Certifying the spin gap of a C₁₂H₈ hydrocarbon with two squares and one hexagon in the Hubbard model

The molecule is C₁₂H₈, with the SMILES C=C1C(=C)C2=C1C=C1C=CC1=C2. Its 12 carbons, numbered in that order, have one π orbital each, and the 14 bonds are 1–2–3–4, 5–6–…–12, 2–6, 3–5, 5–12 and 8–11. The Hamiltonian is H = −t Σ hᵢⱼ + U Σ nᵢ↑nᵢ↓, where hᵢⱼ = Σσ (c†ᵢσ cⱼσ + h.c.) hops along a bond. Here t = 1 and U = 3, so energies are in units of t.

For 12 π electrons in this finite lattice model, E(S) is the lowest energy with total spin S. Which spin lies lowest, and by how much?

Bounds are rounded outwards (lower ones down, upper ones up). Gaps and percentages come from the rounded numbers.

The Hückel levels are ±2.552, ±2.119, ±1.224, ±1, ±0.671 and ±0.225, so 12 free electrons close a shell below a gap of 0.450. Atom by atom, the frontier orbitals are (0.26, 0.06, 0.06, 0.26, −0.30, −0.30, 0.18, 0.34, −0.44, −0.44, 0.34, 0.18) at −0.225 and (0.26, −0.06, 0.06, −0.26, 0.30, −0.30, −0.18, 0.34, 0.44, −0.44, −0.34, 0.18) at 0.225. Atoms 1, 3, 6, 8, 10 and 12 form one sublattice, against six in the other, so Lieb's theorem gives S = 0, but not the size of the gap. The table has the first four of the seven possible spins.

S | multiplets | free electrons | E(S) ≤ (Lanczos vector)
0 | 226,512 | −15.58 | −8.794
1 | 382,239 | −15.13 | −8.475
2 | 196,625 | −13.79 | −7.761
3 | 44,044 | −11.79 | −6.690

The trial states suggest Δ = E(1) − E(0) ≈ 0.319, but a positive lower bound on Δ needs a lower bound on E(1) above −8.794. We minimize ⟨H⟩ over moments for which ⟨A†B⟩ is a positive semidefinite matrix, and verify the dual solution in interval arithmetic. The sector enters as ⟨A†Z⟩ = 0 for Z = Σnᵢ − 12 and the total Sᶻ − S and S⁺, which annihilate a multiplet's top state. Moments are averaged over particle–hole conjugation and the symmetry (1↔4, 2↔3, 5↔6, 7↔12, 8↔11, 9↔10). Rung 0 draws A and B from 1, cᵢσ, nᵢ, nᵢ↑nᵢ↓, cᵢ↑cᵢ↓ and the spins Sᵢ, and each later rung adds a family, all together with adjoints, spin-rotated images and i ↔ j.

rung | added | moments | seconds | E(0) ≥ | E(1) ≥ | Δ ≥ | Δ ≤
0 | – | 171 and 294 | 0.3 | −15.582 | −15.132 | −6.338 | 7.107
1 | nᵢ↓cᵢ↑ on the 12 atoms | 222 and 396 | 0.3 | −9.765 | −9.442 | −0.648 | 1.290
2 | Sᶻᵢcⱼ↑ + S⁻ᵢcⱼ↓ on the 14 bonds | 447 and 874 | 1.5 | −9.213 | −8.933 | −0.139 | 0.738
3 | Sᶻᵢcₖ↑ + S⁻ᵢcₖ↓ on the 18 pairs i, k two bonds apart | 986 and 1989 | 9.6 | −9.061 | −8.809 | −0.015 | 0.586
4 | nᵢcⱼ↑ on the 14 bonds | 1513 and 3102 | 34 | −9.045 | −8.783 | 0.011 | 0.570
5 | c†ᵢσ cⱼσ′ and cᵢσ cⱼσ′ on the 14 bonds | 1800 and 3684 | 49 | −9.043 | −8.775 | 0.019 | 0.568

Rung 4 is the first to prove Δ > 0, and the last bracket is 172% as wide as the expected gap. For the other spins, rung 1 without the condition on S⁺ gives E(S) ≥ −8.663 for all S ≥ 2. So the ground state is a singlet, and these bounds put every other spin at least 0.019 higher. The differences of each rung's two lower bounds, 0.323, 0.280, 0.252, 0.262 and 0.268 from rung 1 on, are only estimates. At rung 3, a rotation-invariant mixture with only ⟨S²⟩ ≥ 2 has 986 moments and gives E(1) ≥ −9.050, a loss of 0.241. Keeping Sᶻ = 1 but dropping the condition on S⁺ gives −8.810, a loss of 0.001.

Some uncertified moments at rung 5, beside the symmetry-averaged trial states', are:

moment | S = 0, optimum | S = 0, trial | S = 1, optimum | S = 1, trial
⟨Sᶻ₁⟩ | 0.000 | 0.000 | 0.122 | 0.079
⟨Sᶻ₂⟩ | 0.000 | 0.000 | 0.001 | −0.014
⟨Sᶻ₅⟩ | 0.000 | 0.000 | 0.074 | 0.087
⟨Sᶻ₇⟩ | 0.000 | 0.000 | 0.026 | 0.010
⟨Sᶻ₈⟩ | 0.000 | 0.000 | 0.099 | 0.116
⟨Sᶻ₉⟩ | 0.000 | 0.000 | 0.177 | 0.222
⟨h₁₂⟩ | 1.378 | 1.430 | 1.268 | 1.368
⟨h₂₃⟩ | 0.641 | 0.596 | 0.695 | 0.618
⟨h₂₆⟩ | 0.706 | 0.656 | 0.748 | 0.701
⟨h₅₆⟩ | 0.943 | 1.016 | 0.788 | 0.769
⟨h₅,₁₂⟩ | 1.052 | 1.019 | 1.120 | 1.156
⟨h₇₈⟩ | 1.175 | 1.210 | 1.060 | 1.035
⟨h₈₉⟩ | 0.679 | 0.586 | 0.872 | 0.896
⟨h₈,₁₁⟩ | 0.805 | 0.842 | 0.682 | 0.679
electrons per orbital at −0.671 | 1.744 | 1.758 | 1.651 | 1.721
electrons per orbital at −0.225 | 1.461 | 1.552 | 1.137 | 1.070
electrons per orbital at 0.225 | 0.539 | 0.448 | 0.863 | 0.930
electrons per orbital at 0.671 | 0.256 | 0.242 | 0.349 | 0.279

For other values of U the first rungs give these lower bounds on Δ.

U | E(0) ≤ | E(1) ≤ | difference | rung 1 | rung 2 | rung 3
1 | −12.835 | −12.475 | 0.360 | 0.140 | 0.248 | 0.281
2 | −10.585 | −10.257 | 0.328 | −0.286 | 0.036 | 0.112
4 | −7.402 | −7.096 | 0.306 | −0.894 | −0.266 | −0.092
8 | −4.320 | −4.123 | 0.197 | −1.087 | −0.398 | −0.133
16 | −2.279 | −2.178 | 0.101 | −0.763 | −0.279 | −0.061